Temple's inequality for atoms coupled to cavities on a tree of seven sites

The bonds ⟨ij⟩ are 1–2, 2–3, 2–4, 4–5, 5–6, 5–7. N bosonic excitations hop by −Σ t(bᵢ†bⱼ + bⱼ†bᵢ). On sites 1, 3, 6 and 7 a two-level atom holds at most one, at energy δ, and elsewhere a cavity holds any number, at energy 0. Enclose the lowest eigenvalue E₀ for
  (a) N = 2; t = 3; δ = −2
  (b) N = 2; t = 3; δ = 2

Bounds on energies and overlaps are rounded outwards (lower ones down, upper ones up). Percentages come from the rounded numbers as printed.

(a) Use the symmetric wavefunction ψ of the N positions, labelled by the sites' occupations. A hop from a site with n bosons then carries a factor n. No off-diagonal element is positive, so by Perron–Frobenius some ground state is nonnegative and has every symmetry. Up to the site permutations (1 6 3 7)(2 5) and (1 3), the amplitudes (with their weights) are ψ₁ on 1100000 (8), ψ₂ on 1010000 (4), ψ₃ on 1001000 (8), ψ₄ on 1000100 (8), ψ₅ on 1000010 (8), ψ₆ on 0200000 (2), ψ₇ on 0101000 (4), ψ₈ on 0100100 (2), ψ₉ on 0002000 (1). The weight w counts the configurations that share an amplitude, times N!/Π nᵢ!. H is symmetric for the squared norm Σ wψ², and ⟨H⟩ = Σ wψ(Hψ)/Σ wψ². On the amplitudes, H acts as
  (Hψ)₁ = −2ψ₁ − 3ψ₂ − 3ψ₃ − 3ψ₆
  (Hψ)₂ = −6ψ₁ − 4ψ₂
  (Hψ)₃ = −3ψ₁ − 2ψ₃ − 3ψ₄ − 3ψ₇
  (Hψ)₄ = −3ψ₃ − 2ψ₄ − 6ψ₅ − 3ψ₈
  (Hψ)₅ = −6ψ₄ − 4ψ₅
  (Hψ)₆ = −12ψ₁ − 6ψ₇
  (Hψ)₇ = −6ψ₃ − 3ψ₆ − 3ψ₈ − 3ψ₉
  (Hψ)₈ = −12ψ₄ − 6ψ₇
  (Hψ)₉ = −12ψ₇

Delete row and column 7. What is left maps (2, 2, 2, 4, 3, 2, 4, 1) to (−22, −20, −22, −44, −36, −24, −48, 0), so none of its levels is below the smallest entry-by-entry ratio of the second vector to the first (Barta). By interlacing, the second level of these equations is at least β = −12. Then ⟨(H − E₀)(H − β)⟩ ≥ 0 gives E₀ ≥ ⟨H⟩ − σ²/(β − ⟨H⟩), for a state of variance σ² with ⟨H⟩ < β (Temple), while E₀ ≤ ⟨H⟩.

ψ = (2, 1, 2, 3, 2, 3, 3, 4, 3) has Hψ = (−22, −16, −28, −36, −26, −42, −42, −54, −36), and
  ⟨ψ|ψ⟩ = 32 + 4 + 32 + 72 + 32 + 18 + 36 + 32 + 9 = 267
  ⟨ψ|Hψ⟩ = −352 − 64 − 448 − 864 − 416 − 252 − 504 − 432 − 108 = −3440
  ⟨Hψ|Hψ⟩ = 3872 + 1024 + 6272 + 10368 + 5408 + 3528 + 7056 + 5832 + 1296 = 44656
So ⟨H⟩ = −3440/267 ≤ −12.8838 and σ² = 44656/267 − (3440/267)² ≈ 1.2562. In terms of the three sums, Temple's bound is (β⟨ψ|Hψ⟩ − ⟨Hψ|Hψ⟩)/(β⟨ψ|ψ⟩ − ⟨ψ|Hψ⟩), so E₀ ≥ [−12·(−3440) − 44656]/[−12·267 + 3440] = −844/59 ≥ −14.3051.

ψ = (6, 4, 7, 9, 6, 11, 12, 14, 11) has Hψ = (−78, −52, −95, −117, −78, −144, −150, −180, −144), and
  ⟨ψ|ψ⟩ = 288 + 64 + 392 + 648 + 288 + 242 + 576 + 392 + 121 = 3011
  ⟨ψ|Hψ⟩ = −3744 − 832 − 5320 − 8424 − 3744 − 3168 − 7200 − 5040 − 1584 = −39056
  ⟨Hψ|Hψ⟩ = 48672 + 10816 + 72200 + 109512 + 48672 + 41472 + 90000 + 64800 + 20736 = 506880
So ⟨H⟩ = −39056/3011 ≤ −12.9711 and σ² = 506880/3011 − (39056/3011)² ≈ 0.0932. Then E₀ ≥ [−12·(−39056) − 506880]/[−12·3011 + 39056] = −9552/731 ≥ −13.0671. This state's squared overlap with the ground state is at least (β − ⟨H⟩)/(β − E₀) (Eckart), and so by the lower bound at least 0.910.

Hence −13.0671 ≤ E₀ ≤ −12.9711, a gap of 1.1% of the trial energy's depth below the best unsymmetrized configuration (at −4). Numerically (uncertified) E₀ ≈ −12.9781, so the lower bound has 93% of the slack.

(b) Now
  (Hψ)₁ = 2ψ₁ − 3ψ₂ − 3ψ₃ − 3ψ₆
  (Hψ)₂ = −6ψ₁ + 4ψ₂
  (Hψ)₃ = −3ψ₁ + 2ψ₃ − 3ψ₄ − 3ψ₇
  (Hψ)₄ = −3ψ₃ + 2ψ₄ − 6ψ₅ − 3ψ₈
  (Hψ)₅ = −6ψ₄ + 4ψ₅
  (Hψ)₆ = −12ψ₁ − 6ψ₇
  (Hψ)₇ = −6ψ₃ − 3ψ₆ − 3ψ₈ − 3ψ₉
  (Hψ)₈ = −12ψ₄ − 6ψ₇
  (Hψ)₉ = −12ψ₇

Delete row and column 7. What is left maps (2, 1, 2, 2, 1, 3, 3, 1) to (−14, −8, −8, −17, −8, −24, −24, 0), so β = −17/2.

ψ = (1, 0, 1, 1, 0, 3, 3, 3, 4) has Hψ = (−10, −6, −13, −10, −6, −30, −36, −30, −36), and
  ⟨ψ|ψ⟩ = 8 + 8 + 8 + 18 + 36 + 18 + 16 = 112
  ⟨ψ|Hψ⟩ = −80 − 104 − 80 − 180 − 432 − 180 − 144 = −1200
  ⟨Hψ|Hψ⟩ = 800 + 144 + 1352 + 800 + 288 + 1800 + 5184 + 1800 + 1296 = 13464
So ⟨H⟩ = −1200/112 = −75/7 ≤ −10.7142 and σ² = 13464/112 − (1200/112)² ≈ 5.4184. Then E₀ ≥ [−(17/2)·(−1200) − 13464]/[−(17/2)·112 + 1200] = −408/31 ≥ −13.1613.

ψ = (4, 2, 5, 5, 2, 12, 13, 12, 14) has Hψ = (−49, −16, −56, −53, −22, −126, −144, −138, −156), and
  ⟨ψ|ψ⟩ = 128 + 16 + 200 + 200 + 32 + 288 + 676 + 288 + 196 = 2024
  ⟨ψ|Hψ⟩ = −1568 − 128 − 2240 − 2120 − 352 − 3024 − 7488 − 3312 − 2184 = −22416
  ⟨Hψ|Hψ⟩ = 19208 + 1024 + 25088 + 22472 + 3872 + 31752 + 82944 + 38088 + 24336 = 248784
So ⟨H⟩ = −22416/2024 = −2802/253 ≤ −11.0750 and σ² = 248784/2024 − (22416/2024)² ≈ 0.2592. Then E₀ ≥ [−(17/2)·(−22416) − 248784]/[−(17/2)·2024 + 22416] ≥ −11.1758. This state's squared overlap with the ground state is at least 0.962.

Hence −11.1758 ≤ E₀ ≤ −11.0750, a gap of 0.91% of the trial energy's depth below the best unsymmetrized configuration (at 0). Numerically E₀ ≈ −11.0887, so the lower bound has 86% of the slack.